From DQG towards DQG+T1+T2, one inequality at a time: triplet KAs at 3.8 Å, (4e, 7o)

The bond is stretched from 3.15 to 3.8 Å. H is the Coulomb Hamiltonian of 4 electrons in the 7 natural orbitals of a ³A₂ CASSCF/def2-SVP solution, with 24 inner orbitals (13 a₁, 1 a₂, 5 b₁, 5 b₂) kept full. This finite model is defined by its integrals in double precision, and its lower bounds say nothing about the continuum.

Orbitals (C2v labels; main atomic weights; outer means beyond the valence shells):
1 (a₁): σ on As; As 4p 50%, As 4s 45%
2 (b₁), 3 (b₂): As 4pπ
4 (a₁): outer σ
5 (b₁), 6 (b₂): outer As dπ
7 (a₁): outer As dδ

The determinant Φ with occupations |2110000⟩ and unpaired spins up lies at −2832.9852 hartree. E is H's lowest triplet eigenvalue, in millihartree (mEh) from there, and −E will be called the correlation energy. Starting from the DQG lower bound, how much does each short violated inequality of type T1 or T2 buy?

Energy bounds are rounded outwards (lower ones down, upper ones up). The gaps and percentages that follow come from the printed numbers.

⟨H⟩ is linear in the one- and two-electron density matrices (the moments), so its minimum under conditions that every state obeys is a lower bound, here certified in interval arithmetic. The minimizing moments are called the optimum. With annihilators a, occupations n = a†a and their total N, ⟨B†B⟩ ≥ 0 for any linear combination B of monomials aa (D), a†a† (Q) or a†a (G). For aaa (T1) or a†aa (T2), the three-electron terms cancel in ⟨B†B + BB†⟩ ≥ 0. With S_z = S = 1, the sum rules are ⟨X(N↑ − 3)⟩ = ⟨X(N↓ − 1)⟩ = ⟨XS₊⟩ = 0 for X = 1 or a†a.

Full CI (56 ³A₂ functions) gives a state Ψ with the leading weights |2110000⟩ 0.975, |1110001⟩ 0.0046, |0112000⟩ 0.0046, |1011100⟩ 0.0024, |1101010⟩ 0.0024, |0210100⟩ 0.0020 and occupations 1.964, 0.998, 0.998, 0.015, 0.009, 0.009, 0.007. Ψ proves E ≤ −30.6150 and is numerically exact, so a lower bound's gap to that is its own slack. DQG gives E ≥ −31.371, a gap of 2.5% of the correlation energy, and DQG+T1+T2 gives E ≥ −30.6155 (0.0016%, in 6.0 s). Each step below finds a few monomials that expose a violation in the last optimum, imposes the condition on all their combinations (a small block of its matrix), and minimizes again. Progress is given as a share of the way from DQG to DQG+T1+T2. Moments are uncertified, and those of the DQG optimum include the occupations 1.963, 0.998, 0.998, 0.016, 0.009, 0.009, 0.007.

Step 1. The optimum violates T1 on orbitals 2, 3 [As 4pπ], 5, 6 [outer As dπ] and 7 [outer As dδ]. Take B₁ = a₇↑a₆↑a₅↑ and B₂ = a₇↑a₃↑a₂↑ (braces are anticommutators).
rounded mean of | Ψ | DQG
{B₁†, B₁} = n₅↑n₆↑n₇↑ + (1−n₅↑)(1−n₆↑)(1−n₇↑) = 1 − n₅↑ − n₆↑ − n₇↑ + n₅↑n₆↑ + n₅↑n₇↑ + n₆↑n₇↑ | 0.9809 | 0.9845
{B₂†, B₂} = n₂↑n₃↑n₇↑ + (1−n₂↑)(1−n₃↑)(1−n₇↑) | 0.0009 | −0.0005
{B₁†, B₂} = [n₇↑ + (1−n₇↑)]a†₅↑a†₆↑a₃↑a₂↑ = a†₅↑a†₆↑a₃↑a₂↑ | −0.0254 | −0.0345
The last column's −0.0005 for B₂ is already impossible, and the cross term makes it worse. For B = B₁ + 17B₂, ⟨B†B + BB†⟩ = 0.9845 − 289×0.0005 − 34×0.0345 = −0.3330, against 0.3774 in Ψ. Then E ≥ −31.287, up by 0.084, and 11% of the way.

Step 2. The optimum violates T1 on orbitals 2 [As 4pπ], 4 [outer σ], 5 [outer As dπ] and 7 [outer As dδ]. Take B₁ = a₅↑a₄↑a₂↑ and B₂ = a₇↑a₅↑a₂↑.
rounded mean of | Ψ | after step 1
{B₁†, B₁} = n₂↑n₄↑n₅↑ + (1−n₂↑)(1−n₄↑)(1−n₅↑) = 1 − n₂↑ − n₄↑ − n₅↑ + n₂↑n₄↑ + n₂↑n₅↑ + n₄↑n₅↑ | 0.0030 | 0.0028
{B₂†, B₂} = n₂↑n₅↑n₇↑ + (1−n₂↑)(1−n₅↑)(1−n₇↑) | 0.0003 | 0.0001
{B₁†, B₂} = −[n₂↑n₅↑ − (1−n₂↑)(1−n₅↑)]a†₄↑a₇↑ = (1 − n₂↑ − n₅↑)a†₄↑a₇↑ | −0.0008 | −0.0018
In the last column the cross term's size exceeds the Cauchy–Schwarz limit √(0.0028×0.0001) = 0.0005. For B = B₁ + 2B₂, ⟨B†B + BB†⟩ = 0.0028 + 4×0.0001 − 4×0.0018 = −0.0040, against 0.0010 in Ψ. Then E ≥ −31.261, up by 0.026, and 15% of the way.

Step 3. The optimum violates T1 on orbitals 3 [As 4pπ], 6 [outer As dπ] and 7 [outer As dδ]. For B = a₇↑a₆↑a₃↑, {B†, B} = n₃↑n₆↑n₇↑ + (1−n₃↑)(1−n₆↑)(1−n₇↑) = 1 − n₃↑ − n₆↑ − n₇↑ + n₃↑n₆↑ + n₃↑n₇↑ + n₆↑n₇↑ has the mean 0.0003 in Ψ, but −0.0003 in that optimum. Then E ≥ −31.257, up by 0.004, and 15% of the way.

Step 4. The optimum violates T1 on orbitals 1 [σ on As], 2, 3 [As 4pπ] and 5, 6 [outer As dπ]. Take B₁ = a₆↑a₃↑a₁↑ and B₂ = a₅↑a₂↑a₁↑.
rounded mean of | Ψ | after step 3
{B₁†, B₁} = n₁↑n₃↑n₆↑ + (1−n₁↑)(1−n₃↑)(1−n₆↑) = 1 − n₁↑ − n₃↑ − n₆↑ + n₁↑n₃↑ + n₁↑n₆↑ + n₃↑n₆↑ | 0.0000 | 0.0003
{B₂†, B₂} = n₁↑n₂↑n₅↑ + (1−n₁↑)(1−n₂↑)(1−n₅↑) | 0.0000 | −0.0001
{B₁†, B₂} = [n₁↑ + (1−n₁↑)]a†₃↑a†₆↑a₅↑a₂↑ = a†₃↑a†₆↑a₅↑a₂↑ | 0.0000 | −0.0007
The last column's −0.0001 for B₂ is already impossible, and the cross term makes it worse. For B = B₁ + B₂, ⟨B†B + BB†⟩ = 0.0003 − 0.0001 − 2×0.0007 = −0.0012, against 0.0000 in Ψ. Then E ≥ −31.223, up by 0.034, and 20% of the way.

Step 5. The optimum violates T1 on orbitals 3 [As 4pπ], 4 [outer σ], 6 [outer As dπ] and 7 [outer As dδ]. Take B₁ = a₆↑a₄↑a₃↑ and B₂ = a₇↑a₆↑a₃↑.
rounded mean of | Ψ | after step 4
{B₁†, B₁} = n₃↑n₄↑n₆↑ + (1−n₃↑)(1−n₄↑)(1−n₆↑) = 1 − n₃↑ − n₄↑ − n₆↑ + n₃↑n₄↑ + n₃↑n₆↑ + n₄↑n₆↑ | 0.0030 | 0.0035
{B₂†, B₂} = n₃↑n₆↑n₇↑ + (1−n₃↑)(1−n₆↑)(1−n₇↑) | 0.0003 | 0.0001
{B₁†, B₂} = −[n₃↑n₆↑ − (1−n₃↑)(1−n₆↑)]a†₄↑a₇↑ = (1 − n₃↑ − n₆↑)a†₄↑a₇↑ | 0.0008 | 0.0016
In the last column the cross term's size exceeds the Cauchy–Schwarz limit √(0.0035×0.0001) = 0.0006. For B = B₁ − 2B₂, ⟨B†B + BB†⟩ = 0.0035 + 4×0.0001 − 4×0.0016 = −0.0025, against 0.0010 in Ψ. Then E ≥ −31.208, up by 0.015, and 22% of the way.

Step 6. The optimum violates T1 on orbitals 1 [σ on As], 2, 3 [As 4pπ], 5, 6 [outer As dπ] and 7 [outer As dδ]. Take B₁ = a₅↑a₃↑a₁↑, B₂ = a₆↑a₂↑a₁↑ and B₃ = a₇↑a₃↑a₂↑.
rounded mean of | Ψ | after step 5
{B₁†, B₁} = n₁↑n₃↑n₅↑ + (1−n₁↑)(1−n₃↑)(1−n₅↑) = 1 − n₁↑ − n₃↑ − n₅↑ + n₁↑n₃↑ + n₁↑n₅↑ + n₃↑n₅↑ | 0.0028 | 0.0022
{B₂†, B₂} = n₁↑n₂↑n₆↑ + (1−n₁↑)(1−n₂↑)(1−n₆↑) | 0.0028 | 0.0022
{B₃†, B₃} = n₂↑n₃↑n₇↑ + (1−n₂↑)(1−n₃↑)(1−n₇↑) | 0.0009 | 0.0009
{B₁†, B₂} = [n₁↑ + (1−n₁↑)]a†₃↑a†₅↑a₆↑a₂↑ = a†₃↑a†₅↑a₆↑a₂↑ | −0.0021 | −0.0019
{B₁†, B₃} = [n₃↑ + (1−n₃↑)]a†₁↑a†₅↑a₇↑a₂↑ = a†₁↑a†₅↑a₇↑a₂↑ | 0.0005 | 0.0009
{B₂†, B₃} = −[n₂↑ + (1−n₂↑)]a†₁↑a†₆↑a₇↑a₃↑ = −a†₁↑a†₆↑a₇↑a₃↑ | 0.0005 | 0.0009
For B = B₁ + B₂ − B₃, the last column gives ⟨B†B + BB†⟩ = 0.0022 + 0.0022 + 0.0009 − 2×0.0019 − 2×0.0009 − 2×0.0009 = −0.0021, against 0.0003 in Ψ. Then E ≥ −31.137, up by 0.071, and 31% of the way.

Step 7. The optimum violates T2 on orbitals 1 [σ on As], 2, 3 [As 4pπ], 4 [outer σ] and 5, 6 [outer As dπ]. Take B₁ = a†₂↓a₅↑a₄↑, B₂ = a†₃↓a₆↑a₄↑ and B₃ = a†₁↓a₄↑a₁↑.
rounded mean of | Ψ | after step 6
{B₁†, B₁} = (1−n₂↓)n₄↑n₅↑ + n₂↓(1−n₄↑)(1−n₅↑) = n₂↓ − n₂↓n₄↑ − n₂↓n₅↑ + n₄↑n₅↑ | 0.00350 | 0.00435
{B₂†, B₂} = (1−n₃↓)n₄↑n₆↑ + n₃↓(1−n₄↑)(1−n₆↑) | 0.00350 | 0.00435
{B₃†, B₃} = n₁↑(1−n₁↓)n₄↑ + (1−n₁↑)n₁↓(1−n₄↑) | 0.00117 | 0.00060
{B₁†, B₂} = −[n₄↑ + (1−n₄↑)]a†₃↓a†₅↑a₆↑a₂↓ = −a†₃↓a†₅↑a₆↑a₂↓ | −0.00001 | 0.00002
{B₁†, B₃} = −[n₄↑ + (1−n₄↑)]a†₁↓a†₅↑a₂↓a₁↑ = −a†₁↓a†₅↑a₂↓a₁↑ | 0.00138 | 0.00150
{B₂†, B₃} = −[n₄↑ + (1−n₄↑)]a†₁↓a†₆↑a₃↓a₁↑ = −a†₁↓a†₆↑a₃↓a₁↑ | 0.00138 | 0.00150
For B = B₁ + B₂ − 3B₃, the last column gives ⟨B†B + BB†⟩ = 0.00435 + 0.00435 + 9×0.00060 + 2×0.00002 − 6×0.00150 − 6×0.00150 = −0.00386, against 0.00095 in Ψ. Then E ≥ −31.106, up by 0.031, and 35% of the way.

Step 8. The optimum violates T1 on orbitals 1 [σ on As], 2, 3 [As 4pπ], 4 [outer σ], 5, 6 [outer As dπ] and 7 [outer As dδ]. Take B₁ = a₇↑a₅↑a₁↑, B₂ = a₆↑a₅↑a₃↑ and B₃ = a₇↑a₄↑a₂↑, with {B₂†, B₃} = 0.
rounded mean of | Ψ | after step 7
{B₁†, B₁} = n₁↑n₅↑n₇↑ + (1−n₁↑)(1−n₅↑)(1−n₇↑) = 1 − n₁↑ − n₅↑ − n₇↑ + n₁↑n₅↑ + n₁↑n₇↑ + n₅↑n₇↑ | 0.00947 | 0.00938
{B₂†, B₂} = n₃↑n₅↑n₆↑ + (1−n₃↑)(1−n₅↑)(1−n₆↑) | 0.00332 | 0.00239
{B₃†, B₃} = n₂↑n₄↑n₇↑ + (1−n₂↑)(1−n₄↑)(1−n₇↑) | 0.00196 | 0.00147
{B₁†, B₂} = [n₅↑ + (1−n₅↑)]a†₁↑a†₇↑a₆↑a₃↑ = a†₁↑a†₇↑a₆↑a₃↑ | −0.00312 | −0.00302
{B₁†, B₃} = [n₇↑ + (1−n₇↑)]a†₁↑a†₅↑a₄↑a₂↑ = a†₁↑a†₅↑a₄↑a₂↑ | 0.00330 | 0.00351
For B = B₁ + B₂ − 2B₃, the last column gives ⟨B†B + BB†⟩ = 0.00938 + 0.00239 + 4×0.00147 − 2×0.00302 − 4×0.00351 = −0.00243, against 0.00119 in Ψ. Then E ≥ −31.099, up by 0.007, and 36% of the way.

Some later steps, taken in the same way:
step | type | the block's lowest eigenvalue | E ≥ | of the way | gap over −E
10 | T1 | −0.00034 | −31.088 | 37% | 1.5%
15 | T1 | −0.00015 | −31.014 | 47% | 1.3%
20 | T1 | −0.000078 | −31.003 | 49% | 1.3%
30 | T2 | −0.000046 | −30.938 | 57% | 1.1%
40 | T1 | −0.000014 | −30.914 | 60% | 0.98%

At step 10, withdrawing the block of step 1, 2, 3, 4, 5, 6, 7 or 8 would cost 0.003, 0.007, under 0.001, 0.046, 0.007, 0.043, 0.044 or 0.011 mEh. After step 40, the whole matrices still have an eigenvalue of −0.00027 in T1 and −0.00043 in T2.